A wire network of five cells at flux 3/8 per square

· 1 · ·
2 3 4 5

Equal digits mark the unit squares of one cell, and thin wires follow the cells' outlines. With f = 3/8 flux quanta per square, bound the lowest eigenvalue λ of (−i d/ds − a)², where a is the vector potential along a wire and junctions are Kirchhoff. In a superconductor, λ sets the Little–Parks shift of Tc.

Bounds are rounded outwards (lower ones down, upper ones up). Percentages come from the printed bounds.

From the picture's lower left corner, the junctions are at A(1, 1), B(2, 1), C(3, 1), D(1, 0), E(2, 0), F(3, 0). A ring of length P whose flux is δ from an integer costs at least (2πδ/P)². Share out each wire's kinetic energy among rings:

cells enclosed | wires | P | flux | level | share | share×level ≥
1 | AB AB′ | 4 | 3/8 | 9π²/256 | 2/5 | 0.138
2 | AD AD′ | 4 | 3/8 | 9π²/256 | 2/5 | 0.138
3 | AB AD BE DE | 4 | 3/8 | 9π²/256 | 2/5 | 0.138
4 | BC BE CF EF | 4 | 3/8 | 9π²/256 | 2/5 | 0.138
5 | CF CF′ | 4 | 3/8 | 9π²/256 | 2/5 | 0.138
1, 2, 3, 4 | AB′ AD′ BC CF DE EF | 10 | 3/2 | π²/100 | 1/5 | 0.019
1, 3, 4, 5 | AB′ AD BC CF′ DE EF | 10 | 3/2 | π²/100 | 1/5 | 0.019
2, 3, 4, 5 | AB AD′ BC CF′ DE EF | 10 | 3/2 | π²/100 | 1/5 | 0.019

No wire's shares may exceed 1 in all, and each wire collects share×level from every ring through it. The phase θ is for later.

wire | cells beside it | ℓ | θ = 2πf∫x dy | share used | cost per probability
AB | 1, 3 | 1 | 0 | 1 | 0.138 + 0.138 + 0.019 = 0.295
AB′ | 1 | 3 | −3π/4 | 4/5 | 0.138 + 0.019 + 0.019 = 0.176
AD | 2, 3 | 1 | −3π/4 | 1 | 0.138 + 0.138 + 0.019 = 0.295
AD′ | 2 | 3 | 0 | 4/5 | 0.138 + 0.019 + 0.019 = 0.176
BC | 4 | 1 | 0 | 1 | 0.138 + 0.019 + 0.019 + 0.019 = 0.195
BE | 3, 4 | 1 | −3π/2 | 4/5 | 0.138 + 0.138 = 0.276
CF | 4, 5 | 1 | −9π/4 | 1 | 0.138 + 0.138 + 0.019 = 0.295
CF′ | 5 | 3 | −3π | 4/5 | 0.138 + 0.019 + 0.019 = 0.176
DE | 3 | 1 | 0 | 1 | 0.138 + 0.019 + 0.019 + 0.019 = 0.195
EF | 4 | 1 | 0 | 1 | 0.138 + 0.019 + 0.019 + 0.019 = 0.195

The cheapest wire bounds the whole, so λ ≥ 0.176, set by AB′, AD′ and CF′. From above, London's trial state has constant modulus. If its phase winds (0, 0, 1, 0, 0) times around the cells, its loop currents 2πj obey Kirchhoff's equations, with lengths as resistances and winding − flux as the source:

4j₁ − j₃ = −3/8
4j₂ − j₃ = −3/8
−j₁ − j₂ + 4j₃ − j₄ = 1 − 3/8
−j₃ + 4j₄ − j₅ = −3/8
−j₄ + 4j₅ = −3/8

Thus j = (−54, −54, 75, −77, −92)/776, and Σj×(right side) = 603/3104. Times 4π², over the total length 16, this gives λ ≤ 0.4794. The windings (0, 0, 1, 0, 1) give the next-lowest value, 0.5557.

Solving on each wire gives an exact count. The levels below k² number Σ⌊kℓ/π⌋ plus the negative pivots of the Hermitian matrix with diagonal Σ cot kℓ and off-diagonals −Σexp(iθ)/sin kℓ.

Here every kℓ is below π, so only the pivots count.

k | pivots, A to F | count
0.6494 | 1.84, 2.81, 1.26, 1.14, 1.13, 0.0035 | 0
0.6495 | 1.84, 2.81, 1.26, 1.14, 1.12, −0.00048 | 1

The count gives 0.42172 ≤ λ ≤ 0.42186. The rings reach 42% of that upper bound, and London's exceeds it by 14%.

The three methods at this and other fields:

flux f | rings' bound, best shares | λ | London's bound | windings
1/20 | 0.00930 | 0.0135 to 0.0136 | 0.0137 | (0, 0, 0, 0, 0)
1/10 | 0.0372 | 0.0542 to 0.0543 | 0.0545 | (0, 0, 0, 0, 0)
1/5 | 0.115 | 0.213 to 0.214 | 0.218 | (0, 0, 0, 0, 0)
3/10 | 0.156 | 0.334 to 0.335 | 0.414 | (0, 0, 1, 0, 0)
3/8 | 0.189 | 0.42172 to 0.42186 | 0.480 | (0, 0, 1, 0, 0)
2/5 | 0.197 | 0.449 to 0.450 | 0.515 | (0, 0, 1, 0, 0)
1/2 | 0.342 | 0.476 to 0.477 | 0.573 | (0, 0, 1, 0, 1)